Bound states of a waveguide link with two leads

· · · · · · ↑
· · · A B C D
· · · E F · ·
· · G H · · ·
· I J · · · ·
← K · · · · ·

The lettered columns are 4, 3, 3, 3, 3 and 4 wide, and the rows, from the top, 4, 3, 3, 5 and 4 high. Each arrow continues its row or column to infinity. With hard walls, bound the eigenvalues λₙ of −∇² below the continuum.

Bounds are rounded outwards (lower ones down, upper ones up). Gaps and binding energies come from the printed numbers.

The leads are 4 wide, so the continuum's edge is π²/16 = 0.6168503. Hersch's method gives each shared border its own number p, and adds p∫ψ² over that border to the energy on one side and −p∫ψ² on the other, which changes nothing in total. Each piece then separates into intervals with these Robin coefficients at their ends (∞ at walls), and λ₁ is at least the lowest piece's level. The table gives each interval's two coefficients and its ground state, with rounded constants and coordinates measured within the piece, and adds up the exact levels, each rounded down.

piece | x ends: ground state | y ends: ground state | level ≥
A | (∞, −0.1): sin(0.451x) | (0.02, ∞): sin(0.405(4−y)) | 0.203 + 0.164 = 0.367
B | (0.1, 0.47): cos(0.382x − 0.26) | (0.16, ∞): sin(0.474(4−y)) | 0.145 + 0.224 = 0.369
C | (−0.47, 0.19): cosh(0.492(3−x) + 0.41) | (∞, ∞): sin(πy/4) | −0.243 + 0.616 = 0.373
D | (−0.19, ∞): sin(0.207(4−x)) | (∞, 0.5): sin(0.572y) | 0.042 + 0.327 = 0.369
E | (∞, 0.08): sin(0.570x) | (0.19, −0.02): cos(0.212y − 0.73) | 0.324 + 0.045 = 0.369
F | (−0.08, ∞): sin(0.467(3−x)) | (∞, −0.16): sin(0.395y) | 0.218 + 0.156 = 0.374
G | (∞, 0.05): sin(0.554x) | (−0.27, ∞): sin(0.247(3−y)) | 0.306 + 0.060 = 0.366
H | (−0.05, ∞): sin(0.490(3−x)) | (∞, −0.19): sin(0.363y) | 0.239 + 0.131 = 0.370
I | (∞, 0.12): sin(0.457x) | (0.19, ∞): sin(0.402(5−y)) | 0.208 + 0.161 = 0.369
J | (−0.12, ∞): sin(0.434(3−x)) | (∞, 0.27): sin(0.427y) | 0.188 + 0.182 = 0.370
K | (0.5, ∞): sin(0.572(4−x)) | (∞, −0.19): sin(0.207y) | 0.327 + 0.042 = 0.369

The leads at D and K, with p = −0.5, have π²/16 − 0.5² ≥ 0.366. So λ₁ ≥ 0.366.

Cutting off a lead 1.5 widths down with a Robin wall of coefficient κ leaves a tail that costs at least its threshold minus κ². So λₙ is at least the smaller of that and the cut region's n-th level, which finite elements bound by Lehmann–Goerisch. The same functions, with tails that decay at the rate κ, give upper bounds. Binding is the edge minus the upper bound.

n | κ | lower | upper | binding/edge | gap/binding
1 | 0.4529 | 0.411659 | 0.411672 | 33.3% | 0.0063%
2 | 0.389 | 0.465420 | 0.465432 | 24.5% | 0.0079%
3 | 0.1877 | 0.581574 | 0.581602 | 5.71% | 0.079%

Neumann cuts 0.5 widths down the leads leave level 4 at or above 0.6208, so exactly three levels lie below the edge. The maps give the trial probabilities in percent (uncertified), with the sign of ψ, or ± where both signs matter.

n = 1, with under 1% in the leads:
 ·  · 24 39  5 <1
 ·  · 16 16  ·  ·
 · <1 <1  ·  ·  ·
<1 <1  ·  ·  ·  ·
<1  ·  ·  ·  ·  ·

n = 2, with 3% in the leads:
  ·   ·  <1  <1  <1  <1
  ·   ·  <1  <1   ·   ·
  ·  +1  <1   ·   ·   ·
+57 +22   ·   ·   ·   ·
+17   ·   ·   ·   ·   ·

n = 3, with 34% in the leads:
  ·   ·  −1  ±1 +15 +47
  ·   ·  −1  −1   ·   ·
  ·  <1  <1   ·   ·   ·
 <1  <1   ·   ·   ·   ·
 <1   ·   ·   ·   ·   ·